A Landau-level droplet of twelve bosons at L = 14 with V₀ and V₂ repulsion: bounds from smaller clusters

Twelve bosons in the plane are restricted to one Landau level, with orbitals of angular momentum 0, 1, 2, … and total angular momentum L = 14, which leaves 133 states. A pair of relative angular momentum m (even) has the energy V_m = 1 at m = 0, 0.25 at m = 2 and 0 beyond. Bound the least interaction energy E.

After allowing for any numerical error, bounds are rounded outwards (lower ones down, upper ones up), the certificate's constant down, and the first term of each S(x) up. Gaps come from the printed numbers.

The energy is Σ V_m n_m, where n_m ≥ 0 is the mean number of pairs with that m, so conditions on the n_m bound it from below. The m of the 66 pairs sum to 12/2 times the part of L that isn't in the centre of mass, so Σ m n_m ≤ 12·14/2 = 84, a mean m ≤ 14/11. The optimum, on the convex hull of V_m, is n₀ = 24 and n₂ = 42, with V₀ = 1 and V₂ = 0.25, so E ≥ 24·1 + 42·0.25 → 34.50.

The guiding-centre structure factor at wave number √x is a mean square. Averaged over directions, that says S(x) = 6 exp(x/2) + Σ n_m L_m(x) ≥ 0, with Laguerre's L_m. With the first term rounded up, that optimum has S(2) ≈ 16.31 + 24·1.000 + 42·(−1.000) ≈ −1.7. Imposing it at 19 points up to x = 5 gives 34.75, at n₀ ≈ 24.51, n₂ ≈ 40.99 and n₄ = 0.507 (rounded afterwards). The rounded certificate is V_m ≥ 0.85 − 0.225 m + 0.15 L_m(2) for m = 0, 2, …, 14, so E ≥ 66·0.85 − 0.225·84 − 0.15·16.31 ≥ 34.75.

Clusters give another bound. Let e_k(M) be the least energy of k particles with angular momentum M. Any k of the twelve have the same energy per pair as the whole, and a mean internal M ≤ 14(k − 1)/11, so the lower convex hull of e_k over all M ≤ 14 bounds that energy. Only M near the mean are listed, but the hull also takes in the others, bounded by diagonalization or by the hull for k − 1.
k = 3, mean M ≤ 28/11: for M = 0 to 7, e₃ ≥ 3, 3, 1.875, 1.3125, 1.3125, 1.0312, 0.4367, 0.4367. The one internal state at M = 0 has 3 V₀. The one internal state at M = 3 has (3 V₀ + 9 V₂)/4. The hull rests on M = 0 and 3, so E ≥ (66/3)·[(5/33)·3 + (28/33)·1.3125] ≥ 34.50.
k = 4, mean M ≤ 42/11: for M = 0 to 8, e₄ ≥ 6, 5.9999, 4.5, 3.75, 3, 2.9999, 2.2544, 1.9634, 1.4992. The hull rests on M = 0 and 4, so E ≥ (66/6)·[(1/22)·6 + (21/22)·3] ≥ 34.50.
k = 5, mean M ≤ 56/11: for M = 1 to 10, e₅ ≥ 9.9999, 8.125, 7.1875, 6.25, 5.3125, 5.0993, 4.6021, 3.8072, 3.5445, 2.9793. The hull rests on M = 5 and 8, so E ≥ (66/10)·[(32/33)·5.3125 + (1/33)·3.8072] ≥ 34.76.
k = 6, mean M ≤ 70/11: for M = 2 to 11, e₆ ≥ 12.75, 11.625, 10.5, 9.375, 8.25, 8.2499, 7.2158, 6.527, 5.9155, 5.625. The hull rests on M = 6 and 10, so E ≥ (66/15)·[(10/11)·8.25 + (1/11)·5.9155] ≥ 35.36.
k = 7, mean M ≤ 84/11: for M = 3 to 12, e₇ ≥ 17.0625, 15.75, 14.4375, 13.125, 11.8125, 11.6642, 10.7319, 9.7579, 9.2081, 8.4173. The hull rests on M = 7 and 10, so E ≥ (66/21)·[(26/33)·11.8125 + (7/33)·9.7579] ≥ 35.75.
k = 8, mean M ≤ 98/11: for M = 4 to 13, e₈ ≥ 22, 20.5, 19, 17.5, 16, 15.9999, 14.7478, 13.6874, 12.9377, 12.3122. The hull rests on M = 8 and 14, so E ≥ (66/28)·[(28/33)·16 + (5/33)·11.3436] ≥ 36.05.

From above, the best single configuration, in the orbitals 1¹¹ 3¹ (exponents are occupations), has n₀, n₂, …, n₁₄ ≈ 33.00, 27.50, 5.50, 0, 0, 0, 0, 0 and, from all its unrounded n_m, E ≤ 39.88. Diagonalization gives 29.44, 31.34, 4.99, 0.23, 0.002, 9×10⁻⁶, 3×10⁻⁸, 0.00 and E ≤ 37.28.
bound | largest matrix | E ≥ | gap/37.28 | time
pairs | 1 | 34.50 | 7.5% | –
pairs and S(x) | 1 | 34.75 | 6.8% | 1 ms
k = 3 | 8 | 34.50 | 7.5% | 9 ms
k = 4 | 15 | 34.50 | 7.5% | 9 ms
k = 5 | 70 | 34.76 | 6.8% | 20 ms
k = 6 | 58 | 35.36 | 5.2% | 10 ms
k = 7 | 82 | 35.75 | 4.1% | 10 ms
k = 8 | 116 | 36.05 | 3.3% | 20 ms

For L = 11 to 16, the best of these methods, rerun at each L, put E in [41.25, 41.26], [39.00, 39.01], [37.21, 39.01], [36.05, 37.28], [34.88, 35.57], [33.72, 34.55]. So it falls strictly on reaching L = 12, 15 and 16, where the lowest state can't be a centre-of-mass excitation.